Delsarte–Yudin and Cohn–Woo three-point bounds for 81 particles on the sphere S¹² with the Riesz repulsion 1/√r

N = 81 classical particles lie on the unit sphere in ℝ¹³, and r is the chord between two. The energy E sums 1/√r over all 3240 pairs, and E₀ is its minimum.

Bounds are rounded outwards (lower ones down, upper ones up). The percentages that pairs and triples leave or close come from the printed bounds.

With t = x·y = 1 − r²/2, a pair has f(t) = 1/(2 − 2t)^(1/4). The zonal polynomials of S¹² are P₁ = t, P₂ = (13t² − 1)/12, P₃ = (5t³ − t)/4, P₄ = (85t⁴ − 30t² + 1)/56, … By the addition theorem, each structure factor S_k = 1 + (2/81) Σ_pairs P_k(t) is a sum of squares. For h = Σ c_k P_k,
E = 3280.5 c₀ − 40.5 h(1) + Σ_pairs (f − h) + 40.5 Σ_(k≥1) c_k S_k,
so E₀ ≥ 3280.5 c₀ − 40.5 h(1) if h ≤ f and c₁, c₂, … ≥ 0.

Where should h touch f? The uniform moments are ⟨t^j⟩ = 0, 1/13, 0, 1/65, … If S₁ to S_m vanished, a particle's 80 partners would have Σ t^j = 81⟨t^j⟩ − 1 = −1, 68/13, −1, 16/65, … up to j = m. Rule m, the Gauss or Radau quadrature for these sums, puts w partners at each root t of a polynomial. As f's derivatives are nonnegative, its Hermite interpolant there is an h ≤ f. Each has c_k ≥ 0, and proves E₀ ≥ 40.5 Σ w f. The last column is the rule's own 1 + Σ w P_(m+1)(t), which no real configuration can make negative. All entries are calculated from the unrounded t and w.
m | polynomial | t (w) | f(t) | lower bound | S_(m+1)
1 | 80t + 1 | −0.013 (80) | 0.8383 | 2716.0 | −5.7
2 | (t + 1)(1027t − 55) | −1 (5.02), 0.054 (74.98) | 0.7071, 0.8525 | 2732.70 | −5.0
3 | 871t² + 156t − 55 | −0.356 (28.45), 0.177 (51.55) | 0.7792, 0.8829 | 2741.171 | 0.40
At m = 4 the rule needs w = −0.50 at t = −1. Rule 3 has S₅ = 1.6, S₆ = 1.3, S₇ = 0.71, S₈ = 0.91, S₉ = 1.1, and nothing negative up to k = 16, so by duality those degrees add nothing.

For an explicit h of degree 3, round the nodes to −0.35, −0.35, 0.2, 0.2 (doubled where h is tangent). Calculated unrounded and shown to 6 decimals, f's divided differences are
order 0: 0.780116, 0.780116, 0.88914, 0.88914
order 1: 0.144466, 0.198225, 0.277856
order 2: 0.097744, 0.144783
order 3: 0.085525
h = 0.780116 + 0.144466(t + 0.35) + 0.097744(t + 0.35)² + 0.085525(t + 0.35)²(t − 0.2)
= 0.840557 + 0.21139t + 0.140507t² + 0.085525t³
= 0.851365 + 0.228495 P₁ + 0.129699 P₂ + 0.06842 P₃.
Here f − h = (t + 0.35)²(t − 0.2)² f⁽⁴⁾(ξ)/24 ≥ 0, h(1) = 1.27798 and E₀ ≥ 2741.14.

Could real particles follow rule 3? Call its shells A, B. The polynomials ℓ_a = Σ ℓ_ak P_k that are 1 on shell a and 0 on the others are 0.3322 − 1.8743 P₁, 0.6678 + 1.8743 P₁. Sums of their products would be uniform averages, so a pair in shell c, at t, would carry 81 Σ ℓ_ak ℓ_bk P_k(t)/n_k − ℓ_a(1)δ_bc − ℓ_b(1)δ_ac triangles with the other sides a and b, where n_k = 1, 13 counts harmonics. The table uses the unrounded t and ℓ.
ab on c | Gram determinant | count
AA on A | 0.529 | 4.221
AB on A | 0.76 | 23.225
BB on A | 0.788 | 28.328
AA on B | 0.76 | 12.815
AB on B | 0.788 | 15.631
BB on B | 0.917 | 34.922
The counts aren't all integers. About one particle, each of its B partners would see others at azimuthal cosines −0.4 (×15.631), 0.151 (×34.922), so (from the unrounded values) their structure factors on S¹¹ would start 0, 0, 0.15, 0.78, 1.57, 1.08.

For three distinct particles x, y, z let u = x·y, v = x·z, p = y·z − uv and q = (1 − u²)(1 − v²). The zonal polynomials of the azimuths about x become Q₀ = 1, Q₁ = p, Q₂ = (12p² − q)/11, Q₃ = (14p³ − 3pq)/11, Q₄ = (224p⁴ − 84p²q + 3q²)/143, Q₅ = (288p⁵ − 160p³q + 15pq²)/143, … Averaged over triples, M_k[i, j] = 79⟨u^i v^j Q_k⟩ + ⟨u^(i+j) (1 − u²)^k⟩ is positive semidefinite, by the same addition theorem, and the Gram determinant requires q ≥ p². A semidefinite program adds this up to total degree D, and interval arithmetic verifies its bound.
D | moments | nearest shells t (w) with w > 0.06, uncertified | lower bound | seconds
6 | 22 | −0.36 (28.4), 0.18 (51.6) | no gain | 0.1
8 | 40 | −0.36 (28.4), 0.18 (51.6) | no gain | 0.3
10 | 66 | −0.36 (28.4), 0.18 (51.6) | no gain | 0.7
12 | 101 | −0.36 (28.4), 0.18 (51.6) | no gain | 1.7

The best of 267 numerical descents has, numerically, 81 inequivalent sites, with t from −0.549 to 0.318. Its verified energy gives 2741.171 ≤ E₀ ≤ 2741.526. Random positions average 2762.55, so the correlation energy (the amount that the upper bound saves) is 21.02. Pairs alone leave 1.7% of the correlation energy. Triples close 0% of that at D = 6, 0% at D = 8, 0% at D = 10 and 0% at D = 12, leaving 1.7%.